The least kinetic energy at given moments

(a) A state of a particle on the line has ⟨y⟩ = 122/33, ⟨y²⟩ = 194/11, ⟨y³⟩ = 1128/11 and ⟨y⁴⟩ = 7720/11, where y = e^(−x). Bound the least possible value T of ‖∇ψ‖² for such a state, with ‖ψ‖ = 1.
(b) As in (a), with ⟨y⟩ = 291/61, ⟨y²⟩ = 1692/61, ⟨y³⟩ = 11580/61 and ⟨y⁴⟩ = 91080/61.

Bounds are rounded outwards (lower ones down, upper ones up). Gaps and percentages come from the rounded numbers as printed.

(a) Every real W(x) gives T ≥ ⟨W′ − W²⟩. For W = ΣaᵢWᵢ that is a·b − a·Ma, with bᵢ = ⟨Wᵢ′⟩ and Mᵢⱼ = ⟨WᵢWⱼ⟩, and it is largest at Ma = b/2.

Take W₁ = 1:
  b₁ = 0
  M₁₁ = 1
That gains nothing.

Add W₂ = y:
  b₂ = ⟨−y⟩ = −122/33
  M₁₂ = ⟨y⟩ = 122/33
  M₂₂ = ⟨y²⟩ = 194/11
The best field is W = 3721/2161 − 2013y/4322, so T ≥ (−(2013/4322)·(−122/33))/2 = 3721/4322 > 0.86094.

Add W₃ = y²:
  b₃ = ⟨−2y²⟩ = −388/11
  M₁₃ = ⟨y²⟩ = 194/11
  M₂₃ = ⟨y³⟩ = 1128/11
  M₃₃ = ⟨y⁴⟩ = 7720/11
The best field is W = −1444y²/234049 − 190845y/468098 + 378241/234049, so T ≥ (−(190845/468098)·(−122/33) − (1444/234049)·(−388/11))/2 > 0.86244.

The given moments are those of ψ = (1 + 2y)φ with φ = y e^(−y/2), as follows from ⟨yⁿ⁺¹⟩/⟨yⁿ⟩ = n + 2 under φ². In those averages
  norm = ⟨4y² + 4y + 1⟩ = 24 + 8 + 1 = 33
  kinetic = ⟨y⁴ − 7y³ + 41y²/4 + 7y + 1⟩ = 120 − 168 + 123/2 + 14 + 1 = 57/2
so T ≤ (57/2)/33 = 19/22 < 0.86364.

So 0.86244 ≤ T ≤ 0.86364, a gap of 0.14% of the upper bound. The successive lower bounds 0.86094 and 0.86244 reach 99.69% and 99.86% of it.

(b) Take W₁ = 1:
  b₁ = 0
  M₁₁ = 1
That gains nothing.

Add W₂ = y:
  b₂ = ⟨−y⟩ = −291/61
  M₁₂ = ⟨y⟩ = 291/61
  M₂₂ = ⟨y²⟩ = 1692/61
The best field is W = 9409/4118 − 5917y/12354, so T ≥ (−(5917/12354)·(−291/61))/2 = 9409/8236 > 1.14242.

Add W₃ = y²:
  b₃ = ⟨−2y²⟩ = −3384/61
  M₁₃ = ⟨y²⟩ = 1692/61
  M₂₃ = ⟨y³⟩ = 11580/61
  M₃₃ = ⟨y⁴⟩ = 91080/61
The best field is W = −3004y²/934621 − 825897y/1869242 + 4106583/1869242, so T ≥ (−(825897/1869242)·(−291/61) − (3004/934621)·(−3384/61))/2 > 1.14303.

The given moments are those of ψ = (1 + 2y)φ with φ = y^(3/2) e^(−y/2), as follows from ⟨yⁿ⁺¹⟩/⟨yⁿ⟩ = n + 3 under φ². In those averages
  norm = ⟨4y² + 4y + 1⟩ = 48 + 12 + 1 = 61
  kinetic = ⟨y⁴ − 9y³ + 69y²/4 + 27y/2 + 9/4⟩ = 360 − 540 + 207 + 81/2 + 9/4 = 279/4
so T ≤ (279/4)/61 = 279/244 < 1.14345.

So 1.14303 ≤ T ≤ 1.14345, a gap of 0.037% of the upper bound. The successive lower bounds 1.14242 and 1.14303 reach 99.910% and 99.963% of it.